BC¹⁰⁺ at a bond length of 1.5, lowest δ state: finding a lower bound with a short, complete proof

An electron moves around two fixed nuclei on the z axis: A, of charge 6, at z = −0.75, and B, of charge 5, at z = 0.75. Its distances are a from A and b from B. E is the lowest level with angular momentum 2 about the z axis. In atomic units, without the constant Coulomb energy between A and B,
  H = −∇²/2 + V, with V = −6/a − 5/b.
A large variational calculation gives a computed E, which guides the searches but is not used in the proofs. The task is to prove a lower bound without a basis set, and to find an upper bound.

Use the prolate spheroidal coordinates λ = 2(a + b)/3 and μ = 2(a − b)/3, and let p = λ² − μ², so that λ ≥ 1, −1 ≤ μ ≤ 1 and V = 4μ/(3p) − 44λ/(3p). The lowest state is unique and has no nodes beyond those that its symmetry forces, so it is χ times a function of λ and μ, where χ = (x + iy)². As ∇²χ = 0, ∇²(χf) = χΔf, where Δf = ∇²f + 2∇χ·∇f/χ. Then
  |∇λ|² = 16(λ² − 1)/(9p), |∇μ|² = 16(1 − μ²)/(9p), ∇λ·∇μ = 0, Δλ = 32λ/(3p), Δμ = −32μ/(3p).

The local energy of φ = χ exp(−S) is
  W = Hφ/φ = V + ΔS/2 − |∇S|²/2.
For any state ψ of this form, integration by parts gives ⟨ψ|H − W|ψ⟩ = ∫|∇ψ − ψ∇φ/φ|²/2 ≥ 0, so E ≥ inf W (Barta's inequality). Here S must be finite inside the region. It may have cusps, but no kink across a surface, which would add a delta function to W. To be checked by hand, the proof must be short, so allow at most 20 terms in the numerator of W minus a constant, as one fraction in λ and μ. Limits are for ε → 0⁺. Proved bounds are rounded outwards, the window comes from the printed bounds, and its percentage is rounded up.

A beam search adds simple terms to S one at a time, within that limit, with constants sized from the variational calculation. At each step it keeps up to three forms of S, judged by their gap to the computed E and the length of the numerator, and in all it tries about 150. The steps below retrace the start of the winning form, and show in hindsight that all but the last fall short of the final bound. Each new term is compared with others that are picked afterwards, from those that do clearly worse, or from the best few of those that are too long for the search.

Start with S = αλ + βμ, for which
  W = −8α²(λ² − 1)/(9p) − 8β²(1 − μ²)/(9p) + 4(4α − 11)λ/(3p) + 4(1 − 4β)μ/(3p).
A search over simple configurations finds a few that bound inf W from above.
  At λ = 1, μ = ε − 1 (at A), εW tends to C₁ = 8α/3 + 8β/3 − 8, which must not be negative.
  At λ = 2, μ = 1 (on the axis, 0.75 from B), W is W₁ = −8α²/9 + 32α/9 − 16β/9 − 28/3.
So inf W ≤ W₁ + 2C₁/3 = −8α²/9 + 16α/3 − 44/3 = −20/3 − 8(α − 3)²/9. Whatever the coefficients, that is at most −6.6.

Some candidates for a term γf, with all the coefficients optimized (computed):
  f | terms in the numerator | best γ | inf W
  μ²/(0.3 + μ²) | 21 | −0.76 | −5.99
  ln(λ) | 7 | no gain (meaning under about 1% of what is left to gain)
  μ²/(5 + λ) | 24 | −3.0 | −4.91
  ln(3 − μ) | 11 | 8.7 | −4.92
  μ⁶ | 11 | −0.38 | −5.37
  μ² | 7 | −0.42 | −4.90
  λ² | 7 | no gain
The winning form has f = μ², for which Δf = 32(1 − 7μ²)/(9p), so that S = αλ + βμ + γμ² and
  W = 16γ(1 − μ²)/(9p) − 8α²(λ² − 1)/(9p) + 4(4α − 11)λ/(3p) + 4(1 − 4β)μ/(3p) − 32γμ²/(3p) − 8(1 − μ²)(β + 2γμ)²/(9p).
A search over simple configurations finds a few that bound inf W from above.
  At λ = 2, μ = −0.5 (1.1 from A), W is W₁ = −32α²/45 − 8β²/45 + 16βγ/45 − 8γ²/45 + 128α/45 + 32β/45 − 16γ/45 − 8.
  At λ = 2, μ = 0 (in the midplane), W is W₂ = −2α²/3 − 2β²/9 + 8α/3 + 4γ/9 − 22/3.
  At λ = 2, μ = 0.5 (1.1 from B), W is W₃ = −32α²/45 − 8β²/45 − 16βγ/45 − 8γ²/45 + 128α/45 − 32β/45 − 16γ/45 − 344/45.
So inf W ≤ 9W₁/20 + 3W₂/10 + W₃/4 = −157α²/225 − 43β²/225 + 16βγ/225 − 28γ²/225 + 628α/225 + 32β/225 − 26γ/225 − 347/45, which is concave. Whatever the coefficients, that is at most −4.876.

Some candidates for a term δf, with all the coefficients optimized (computed):
  f | terms in the numerator | best δ | inf W
  ln(2 − μ) | 13 | 0.65 | −4.893
  ln(5 + λ − μ) | 21 | −1.5 | −4.883
  ln(0.1 + μ²) | 15 | −0.0027 | −4.895
  ln(λ) | 9 | −0.26 | −4.851
  λ/(2 + λ) | 27 | −1.2 | −4.842
Another candidate within the limit, ln(10 + λ²), does better at this step. But the winning form has f = ln(λ), for which Δf = 16(1/λ² + 5)/(9p), so that S = αλ + βμ + γμ² + δ ln(λ).
The winning form has two more terms, 1/λ and μ³, which raise inf W to about −4.8331 (computed). But no short proof is found beyond this step, so stop here.
This step's optimum has α ≈ 2.26, β ≈ 0.317, γ ≈ −0.416 and δ ≈ −0.256. To leave room to round the coefficients, aim for E ≥ −4.854. The best bound proved along the way is E ≥ −4.845, with S = 58λ/25 + 5μ/16 − 33μ²/80 − 91 ln(λ)/200 − 29/(200λ), but its proof is not short enough to check by hand.

Round the coefficients to fractions one at a time, optimizing the rest again. Repeat with larger denominators, and keep the shortest proof found. With S = 2.265λ + 0.31μ − 0.41μ² − 0.26 ln(λ),
  p(V + 4.854) = 2427λ²/500 − 44λ/3 + 4μ/3 − 2427μ²/500
  pΔS/2 = −52/(225λ²) − 52/45 + 302λ/25 − 164/225 − 124μ/75 + 1148μ²/225
  p|∇S|²/2 = 8(453/200 − 13/(50λ))²(λ² − 1)/9 + 8(1 − μ²)(0.31 − 0.82μ)²/9
The variables separate, as p(W + 4.854) = F + G with
  F = −962/(5625λ²) − 1963/(1875λ) + 30101/9000 − 2887λ/1875 + 1469λ²/5000
  G = −164/225 − 8μ/25 + 1117μ²/4500 − 8(1 − μ²)(0.31 − 0.82μ)²/9
Numerically, F is lowest near λ = 2.20, at 0.8679, and G near μ = 0.76, at −0.8655. As p > 0, it is enough to prove F ≥ 0.867 and G ≥ −0.867.
Clearing the denominators of F,
  N = 45000λ²(F − 0.867) = −7696 − 47112λ + 111490λ² − 69288λ³ + 13221λ⁴
Put λ = 1 + w, with w ≥ 0. Then
  N = 615 + 20888w − 17048w² − 16404w³ + 13221w⁴
    Its terms come closest to cancelling near w = 1.2, so try simple squares, including some that are small there, and choose among them by linear programming:
    = w(6 − 5w)²(607 + 527w) + 49(5 − 4w)²/2 + 5/2 + 16w + 8w² + 41w³ + 46w⁴
Clearing the denominators of G,
  M = 45000(0.867 + G) = 2371 + 5936μ − 11882μ² − 20336μ³ + 26896μ⁴
Put μ = 1 − 2v, with 0 ≤ v ≤ 1. Then
  M = 2985 − 57496v + 353944v² − 697984v³ + 430336v⁴
    Its terms come closest to cancelling near v = 0.69, so try simple squares, including some that are small there, and choose among them by linear programming:
    = 27(21 − 205v + 250v²)²/5 + 33(6 − 59v + 75v²)²/2 + 170v(2 − 3v)² + 48/5 + 125v²/2 + 11v³ + 47v⁴/2
In the final forms, every term is a product of squares and of factors that are nonnegative in the allowed ranges, so W ≥ −4.854 everywhere, and E ≥ −4.854.

For an upper bound, try ψ = χP exp(−S), with S = αλ and P a polynomial. With the parameters optimized (computed), a constant polynomial gives −4.7910.
For one more term in it, 10 candidates are tried. The best, and a few of those that do clearly worse, would give:
  λ²μ²: −4.8007
  λμ: −4.8045
  μ⁴: −4.8029
  μ: −4.8074
  λ: −4.7920
Keep μ.
The other nine are tried for the next term, and are listed in the same way:
  λ³: −4.8081
  λ²μ²: −4.8188
  λμ²: −4.8245
  μ²: −4.8264
  λ: −4.8078
Keep μ².

Take S = 15λ/7 and P = 6 − 2μ + 3μ². By the variational principle E ≤ ⟨WP² + |∇P|²/2⟩/⟨P²⟩, where ⟨X⟩ is the mean of X with weight |χ|² exp(−2S). Here
  W = V + ΔS/2 − |∇S|²/2 = 4(150 − 119λ + 49μ − 150λ²)/(147p)
  P² = 36 − 24μ + 40μ² − 12μ³ + 9μ⁴
  |∇P|²/2 = 32(1 − 6μ + 8μ² + 6μ³ − 9μ⁴)/(9p)
The volume element times |χ|² is proportional to (1 − μ²)²(λ² − 1)²(λ² − μ²), with μ from −1 to 1 and λ from 1 to ∞. Every integrand is then a polynomial times exp(−kλ), and the integrals Aₙ of λⁿ exp(−kλ) obey Aₙ = A₀ + nAₙ₋₁/k.
With the exact means, ⟨P²⟩ ≈ 41.7852 and ⟨WP² + |∇P|²/2⟩ ≈ −201.665, which proves E ≤ −4.8262.

Together, −4.854 ≤ E ≤ −4.8262, a window of 0.0278. The continuum for this symmetry starts at 0, so the state is bound, and the window is at most 0.58% of its binding energy.